Bounds on the magnetization curve of the spin-1 Heisenberg antiferromagnet on the J₁–J₂ square lattice, J = (1, 1)

Spins 1 sit on the infinite J₁–J₂ square lattice. Its 2D cell has one site (A), and A(1,0) is A shifted by (1,0) cells. Each cell's four bonds form two symmetry classes:
class 1, J₁ = 1: A–A(1,0), A–A(0,1) (first neighbours, making a connected net)
class 2, J₂ = 1: A–A(1,1), A–A(1,−1) (second neighbours, making separate nets)
H = Σ J Sᵢ·Sⱼ − h Σ Sᶻᵢ counts each bond once, with ħ = 1. Bound the ground-state energy per site e at every h ≥ 0, and the field h* at which all spins become polarized.

Decimal bounds and ranges are rounded outwards (lower ends down, upper ends up). Gaps come from the rounded bounds.

Let c₁, c₂ be the mean of ⟨S·S⟩ over each class, and m that of ⟨Sᶻ⟩. Then e = 2c₁ + 2c₂ − hm. A piece with total spin T has Tᶻ ≤ T, so any rising line under its levels, plotted against T, is an operator inequality in Tᶻ. Averaged over the piece's symmetry copies, it holds for these means in any state. S₁, S₂, … are a piece's spins as listed, and a sum of spins shares its letter with its quantum number.

The bond A–A(1,0) has levels −2, −1, 1 at T = 0, 1, 2, so c₁ ≥ max[−2, 2m − 2, 4m − 3].
The bond A–A(1,1) likewise gives c₂ ≥ max[−2, 2m − 2, 4m − 3].
(a) On the tetrahedron {A, A(1,0), A(0,−1), A(1,−1)}, T = S₁+S₂+S₃+S₄ gives S₁·S₂ + S₁·S₃ + S₁·S₄ + S₂·S₃ + S₂·S₄ + S₃·S₄ = (1/2)T(T+1) − 4. Its lowest level for each T is −4, −3, −1, 2, 6 at T = 0, 1, 2, 3, 4, and Tᶻ averages to 4m. So
  4c₁ + 2c₂ ≥ max[−4, 4m − 4, 8m − 5, 12m − 7, 16m − 10].
(b) On the square {A, A(2,0), A(1,1), A(1,−1)} (opposite corners first), K = S₁+S₂, L = S₃+S₄ and T = K+L give K·L = (1/2)T(T+1) − (1/2)L(L+1) − (1/2)K(K+1). Its lowest level for each T is −6, −5, −3, 0, 4 at T = 0, 1, 2, 3, 4, and Tᶻ averages to 4m. So
  4c₂ ≥ max[−6, 4m − 6, 8m − 7, 12m − 9, 16m − 12].

Minimizing e under these, with c₁ ≤ 1, c₂ ≤ 1 and |m| ≤ 1, gives a broken line:
h | optimal c₁, c₂ | optimal m | e ≥
0 to 3 | −1/4, −3/2 | 0 | −7/2
3 to 6 | −1/8, −5/4 | 1/4 | −11/4 − (1/4)h
6 to 9 | 1/8, −3/4 | 1/2 | −5/4 − (1/2)h
9 to 12 | 1/2, 0 | 3/4 | 1 − (3/4)h
above 12 | 1, 1 | 1 | 4 − h
As e is concave in h, and its slope is at least −1, only the corners need proof, each by a positive combination of the inequalities:
  h = 0: e = (2c₁ + c₂) + c₂ ≥ −2 − 3/2 = −7/2
  h = 3: e = (2c₁ + c₂ − 2m) + (c₂ − m) ≥ −2 − 3/2 = −7/2
  h = 6: e = (2c₁ + c₂ − 4m) + (c₂ − 2m) ≥ −5/2 − 7/4 = −17/4
  h = 9: e = (2c₁ + c₂ − 6m) + (c₂ − 3m) ≥ −7/2 − 9/4 = −23/4
  h = 12: e = (c₂ − 4m) + (2c₁ + c₂ − 8m) ≥ −3 − 5 = −8

Trial states give upper bounds. In the cone state the spins have an azimuth advancing by 0° and 180° per cell along the axes, and one polar angle θ. So e ≤ −2 sin²θ + 4 cos²θ − h cos θ, which is least at cos θ = (1/12)h, up to 1.
State 1 has all spins up: c₁ = 1, c₂ = 1 and m = 1, so e ≤ 4 − h.

The pieces are added one at a time below. Gaps are relative to 2.000, the size of the trial energy at h = 0. The last column is what the inequalities allow once e is at most the trial energy, before that is rounded.
h | e ≥ from bonds | with (a) | with (b) | e ≤ | gap | m over its saturated value
0 | −8.000 | −4.000 | −3.500 | −2.000 (cone) | 75% | ≤ 0.38
2 | −8.000 | −4.000 | −3.500 | −2.166 (cone) | 67% | ≤ 0.52
4 | −8.000 | −4.000 | −3.750 | −2.666 (cone) | 54% | ≤ 0.62
6 | −8.000 | −4.500 | −4.250 | −3.500 (cone) | 38% | ≤ 0.75
8 | −8.000 | −5.500 | −5.250 | −4.666 (cone) | 29% | 0.23 to 0.84
10 | −9.000 | −6.500 | −6.500 | −6.166 (cone) | 17% | 0.47 to 0.92

Above h = 12 the lower bound equals the polarized state's energy, so h* ≤ 12. The cone is lower than that state up to h = 12. So h* = 12 exactly.